Ground-state phase diagram of the 4-state Potts model on the hyperkagome lattice

The infinite hyperkagome lattice has sites (1,−1,−1), (2,0,−1), (−1,1,−1), (1,0,0), (0,1,0), (−1,2,0), (−1,−1,1), (0,0,1), (2,2,1), (0,−1,2), (2,1,2), (1,2,2), repeated with periods (4,0,0), (0,4,0) and (0,0,4), with metric R² = x² + y² + z². Each site has one of 4 colours s, and H = Σ J δ(sᵢ, sⱼ), counting each pair once, with couplings labelled by symmetry class.

class | R² | example | pairs per site
1 | 2 | (1,0,0) to (0,1,0) | 2
2 | 6 | (2,0,−1) to (0,1,0) | 2
2″ | 6 | (0,1,0) to (2,2,1) | 1

Bound the ground-state energy per site, E₀, for all real J₁, J₂ and J₂″.

With spatial averages P = ⟨δ(sᵢ, sⱼ)⟩, the energy per site is E = 2J₁P₁ + 2J₂P₂ + J₂″P₂″. An inequality that holds in every state of a small cluster can be averaged over all the cluster's symmetry images. That makes it a linear constraint on these moments in any configuration, periodic or not. Below, a, b, c, … are the values on a cluster's sites, in order, and brackets give the classes of their pairs.

On the triangle a (2,0,−1), b (1,0,0), c (0,1,0) [ab, bc in class 1; ac in 2], weights 1, −1, 1 give ⟨Σ N²⟩ = 3 − 4P₁ + 2P₂ ≥ 1, or L₁ = 1 − 2P₁ + P₂ ≥ 0. Here N is the total weight of the sites of one colour, and 4 integers with a given sum have the least Σ N² when as equal as possible.
On the tetrahedron a (0,1,0), b (0,0,1), c (−1,−2,0), d (−2,0,−1) [ab in 1; bc, da in 2; cd in 2″], one of a = b, b = c, c ≠ d, d = a must fail. Their failure rates obey (1 − P₁) + 2(1 − P₂) + (P₂″) ≥ 1, or L₂ = 2 − P₁ − 2P₂ + P₂″ ≥ 0.
On the tetrahedron a (0,0,1), b (−1,−2,0), c (−2,0,−1), d (0,1,0) [da in 1; ab, cd in 2; bc in 2″], one of a = b, b = c, c = d, d ≠ a must fail. Their failure rates obey 2(1 − P₂) + (1 − P₂″) + (P₁) ≥ 1, or L₃ = 2 + P₁ − 2P₂ − P₂″ ≥ 0.
On a (0,−1,−2), b (−2,0,−1), c (−1,−2,0), d (1,0,0), e (0,1,0), with [ab] for δ(a, b), add these lines, whose means follow the arrows:
  −2[de] → −2P₁
  −[be] − 2[ad] → −3P₂
  [ab] + [ac] + [bc] → 3P₂″
  [ae] − [cd] → 0, in a further class 3, with R² = 8
Over 4⁵ states the least sum is −3, so L₄ = 3 − 2P₁ − 3P₂ + 3P₂″ ≥ 0.
On a (0,−1,−2), b (−2,0,−1), c (−1,−2,0), d (1,0,0), e (0,1,0), f (0,0,1), add:
  3([de] + [df] + [ef]) → 9P₁
  −3([ad] + [be] + [cf]) → −9P₂
  −2([ab] + [ac] + [bc]) → −6P₂″
Over 4⁶ states the least sum is −9, so L₅ = 3 + 3P₁ − 3P₂ − 2P₂″ ≥ 0.
On (1,−1,−1), (1,0,0), (0,1,0) [ab, bc in 1; ac in a further class 2′, with R² = 6], weights 1, −1, 1 give ⟨Σ N²⟩ = 3 − 4P₁ + 2P₂′ ≥ 1, or 1 − 2P₁ + P₂′ ≥ 0. On (−1,2,0), (0,0,1), (−2,1,2) [ab, ac in 2; bc in a further class 2‴, with R² = 6], weights −1, 1, 1 give ⟨Σ N²⟩ = 3 − 4P₂ + 2P₂‴ ≥ 1, or 1 − 2P₂ + P₂‴ ≥ 0. On (2,0,−1), (0,1,0), (3,2,0) [ab in 2; ac in 2′; bc in a further class 4, with R² = 10], weights −1, 1, 1 give ⟨Σ N²⟩ = 3 − 2P₂ − 2P₂′ + 2P₄ ≥ 1, or 1 − P₂ − P₂′ + P₄ ≥ 0. On a (1,0,0), b (0,1,0), c (3,−1,1), d (0,0,1), e (2,1,2), f (1,2,2) [ab, ad, bd, ef in 1; ac, ae, ce, df in 2″; bf, de in 2‴; af, be in a further class 3″, with R² = 8; cd in 4; bc, cf in a further class 5″, with R² = 14], weights 1, 1, 1, −2, 1, −1 give ⟨Σ N²⟩ = 9 − 8P₁ + 10P₂″ − 6P₂‴ − 4P₄ ≥ 1, or 4 − 4P₁ + 5P₂″ − 3P₂‴ − 2P₄ ≥ 0. Adding these four with weights 2, 3, 2 and 1 cancels P₂′, P₂‴ and P₄ and leaves L₆ = 11 − 8P₁ − 8P₂ + 5P₂″ ≥ 0.

These, with the obvious P₁ ≥ 0, P₂ ≥ 0, P₂″ ≥ 0 and 1 − P₂″ ≥ 0, enclose a polytope with 11 vertices. As E is linear, its least value at a vertex bounds E₀ from below.

vertex | k with Lₖ = 0 | P₁ | P₂ | P₂″ | E
I | 1, 2, 3, 6 | 1 | 1 | 1 | 2J₁ + 2J₂ + J₂″
II | 1 | 1/2 | 0 | 0 | J₁
III | 2, 3, 4, 5 | 0 | 1 | 0 | 2J₂
IV | – | 0 | 0 | 1 | J₂″
V | – | 0 | 0 | 0 | 0
VI | 3, 5 | 1/3 | 2/3 | 1 | (2J₁ + 4J₂ + 3J₂″)/3
VII | 5 | 0 | 1/3 | 1 | (2J₂ + 3J₂″)/3
VIII | 1, 4 | 3/4 | 1/2 | 0 | (3J₁ + 2J₂)/2
IX | 1, 4, 6 | 27/32 | 11/16 | 1/4 | (27J₁ + 22J₂ + 4J₂″)/16
X | 2, 4, 6 | 9/11 | 8/11 | 3/11 | (18J₁ + 16J₂ + 3J₂″)/11
XI | 1 | 1/2 | 0 | 1 | J₁ + J₂″

Periodic structures realize these:
I: colour 1 everywhere.
II: colour 1 at (0,1,0), (3,2,0), (3,1,3); colour 2 at (0,0,1), (3,3,1), (0,3,2); colour 3 at (2,2,1), (2,1,2), (1,2,2); otherwise colour 4, with periods (4,0,0), (0,4,0), (0,0,4) (12-site cell).
III: colour 1 at (0,1,0), (3,3,1), (1,2,2), (2,0,3); colour 2 at (1,0,0), (2,2,1), (0,3,2), (3,1,3); otherwise colour 3, with periods (4,0,0), (0,4,0), (0,0,4) (12-site cell).
IV: colour 1 at (0,1,0), (2,2,1), (1,3,3); colour 2 at (1,0,0), (3,3,1), (2,1,2); colour 3 at (3,2,0), (0,3,2), (2,0,3); otherwise colour 4, with periods (4,0,0), (0,4,0), (0,0,4) (12-site cell).
V: colour 1 at (0,1,0), (2,1,2), (0,3,2); colour 2 at (3,3,1), (3,1,3), (1,3,3); colour 3 at (0,0,1), (2,2,1), (2,0,3); otherwise colour 4, with periods (4,0,0), (0,4,0), (0,0,4) (12-site cell).
VI: colour 1 at (2,1,−2), (3,2,0), (2,−2,1), (0,0,1), (3,3,1), (0,−1,2), (1,2,2), (2,0,3), (3,1,3), (1,3,3), (1,0,4), (0,1,4); otherwise colour 2, with periods (4,0,0), (0,4,4), (0,4,−4) (24-site cell).
VII: colour 1 at (2,1,−2), (0,0,1), (3,3,1), (1,2,2), (3,1,3), (1,0,4); colour 2 at (3,2,0), (2,−2,1), (0,−1,2), (2,0,3), (1,3,3), (0,1,4); colour 3 at (2,0,−1), (3,−2,0), (0,1,0), (2,2,1), (0,3,2), (1,−1,3); otherwise colour 4, with periods (4,0,0), (0,4,4), (0,4,−4) (24-site cell).
VIII: colour 1 at (2,1,−2), (1,2,−2), (2,0,−1), (3,1,−1), (−1,−2,0), (1,0,0), (0,1,0), (−1,−1,1), (0,0,1), (2,6,1), (0,−1,2), (1,3,3); colour 2 at (1,3,−1), (−1,2,0), (1,4,0), (0,5,0), (−2,2,1), (−1,3,1), (0,4,1), (1,−2,2), (−2,1,2), (0,3,2), (−2,0,3), (−1,1,3); otherwise colour 3, with periods (4,0,4), (0,4,4), (4,4,−4) (36-site cell).

No structure was found for IX, X or XI, so the bounds do not meet everywhere. At J₁ = −1, J₂ = 1, J₂″ = −1, for example, XI and IV give −2 ≤ E₀ ≤ −1, a gap of 33% of the range of the realized vertices' energies, −1 to 2. A structure found away from the vertices narrows this gap. A realized vertex is a ground state wherever no adjacent vertex (in brackets) is lower, for example:
II: J₁ ≤ 0 (V), J₁ + 2J₂ ≥ 0 (VIII), J₂″ ≥ 0 (XI).
III: 2J₁ + J₂″ ≥ 0 (I), J₂ ≤ 0 (V), 2J₁ + 3J₂″ ≥ 2J₂ (VI), 3J₂″ ≥ 4J₂ (VII), 3J₁ ≥ 2J₂ (VIII), 6J₁ + J₂″ ≥ 2J₂ (X).
IV: J₂″ ≤ 0 (V), J₂ ≥ 0 (VII), J₁ ≥ 0 (XI).
V: J₁ ≥ 0 (II), J₂ ≥ 0 (III), J₂″ ≥ 0 (IV).
VI: 2J₁ + J₂ ≥ 0 (I), 2J₂ ≥ 2J₁ + 3J₂″ (III), J₁ + J₂ ≤ 0 (VII).
VII: 4J₂ ≥ 3J₂″ (III), J₂ ≤ 0 (IV), J₁ + J₂ ≥ 0 (VI).
VIII: J₁ + 2J₂ ≤ 0 (II), 2J₂ ≥ 3J₁ (III), 3J₁ + 6J₂ + 4J₂″ ≥ 0 (IX).

The last table starts from the box in which each moment has its own range, and admits the Lₖ by cluster size. It counts the region's vertices and those that a structure realizes. The searches whose results were kept took 0.1 s, with candidate clusters and inequalities already listed.

inequalities | vertices | realized | relative volume
none | 8 | 4 | 1.71
up to 3 sites | 8 | 5 | 1.28
up to 4 sites | 8 | 5 | 1.024
up to 5 sites | 9 | 6 | 1.016
up to 6 sites | 11 | 8 | 1.00